Two unequal rooms joined by one door

The hard box 0 < x < 9, 0 < y < 9 has a thin hard wall at x = 6, open for 0 < y < 5. Bound the lowest levels of the continuum −∇².

Bounds, including those on the lowest level's shift, are rounded outwards (lower ones down, upper ones up). Gaps, percentages and the shift come from the printed numbers.

Without the wall, the first levels are 2π²/81 = 0.2437 and 5π²/81 = 0.6092. With the door shut, the first is 13π²/324 = 0.3960. At energy E, the mode sin qy with q = mπ/9 has κ = √(q² − E), and with unit value at the wall and zero at both ends, its slope drops there by D = κ(coth 6κ + coth 3κ).

Weinstein's method lowers the levels by relaxing ψ = 0 on the wall to the single condition ∫gψ dy = 0. Take g = 12 on (5, 5.25) and 1 on (5.25, 9), so that G = ∫g sin qy dy = [12 cos(5q) − 11 cos(21q/4) − cos(9q)]/q. At E = 0.322:

m | κ | D | G | G²/D ≤
1 | 0.447385i | −0.8051 | 5.0513 | −31.69
2 | 0.40668 | 0.8972 | −3.939 | 17.30
3 | 0.8801 | 1.769 | −0.743 | 0.32
4 | 1.276 | 2.553 | 1.928 | 1.46
5 | 1.6505 | 3.301 | 1.394 | 0.59
6 | 2.016 | 4.032 | −3.342 | 2.78
7 | 2.3767 | 4.753 | 0.676 | 0.10
8 | 2.7343 | 5.469 | 2.358 | 1.02
9 | 3.090 | 6.180 | −1.026 | 0.18
10 | 3.444 | 6.888 | −2.419 | 0.85

The later terms add at most 6.32, for a total of at most −0.77. A negative total means that the constraint removes the one level below E, so λ₁ ≥ 0.322. From above, let ψ solve −∇²ψ = Eψ in each room. Across the door it is piecewise linear, with 0 at the ends and 3 at 2.5 and 2 at 4.5. Its transform is F = [17/10 sin(5q/2) + 7/2 sin(9q/2) − 4 sin(5q)]/q². At E = 0.333:

m | κ | D | F | F²D ≤
1 | 0.459514i | −1.0461 | 7.0830 | −52.48
2 | 0.3929 | 0.8751 | 6.242 | 34.10
3 | 0.8739 | 1.757 | 0.742 | 0.97
4 | 1.2714 | 2.544 | −1.617 | 6.66
5 | 1.6472 | 3.295 | −0.219 | 0.16
6 | 2.0133 | 4.027 | 0.454 | 0.84
7 | 2.3743 | 4.749 | −0.407 | 0.79
8 | 2.7323 | 5.465 | −0.365 | 0.73
9 | 3.088 | 6.176 | 0.527 | 1.72
10 | 3.4426 | 6.885 | 0.413 | 1.18

The later terms add at most 4.75, for a total of at most −0.58. This has the sign of ∫|∇ψ|² − Eψ², so λ₁ ≤ 0.333. With several functions of each kind the sums become matrices, whose negative eigenvalues count the levels. The first row below starts afresh, with a constant g on each piece of wall and a single hat function in each door, and later rows subdivide these, most finely near the wall's tips.

functions g, ψ | λ₁ | λ₂ | λ₃ | λ₄ | λ₁'s gap/shift | time
1, 1 | 0.307 to 0.346 | 0.609 to 0.640 | 0.793 to 0.845 | 1.153 to 1.219 | 58% | 0.1 s
4, 3 | 0.3274 to 0.3318 | 0.6244 to 0.6324 | 0.8197 to 0.8253 | 1.218 to 1.219 | 6.6% | 0.1 s
8, 7 | 0.32854 to 0.32936 | 0.6254 to 0.6267 | 0.8214 to 0.8225 | 1.218 to 1.219 | 1.2% | 0.1 s
15, 15 | 0.328819 to 0.328917 | 0.6256 to 0.6259 | 0.8218 to 0.8220 | 1.218 to 1.219 | 0.15% | 0.2 s

The shift of λ₁ from the shut room is 0.06708 to 0.06719, and the table divides by the first. That is 44% of what removing the wall would give, with 56% of it open.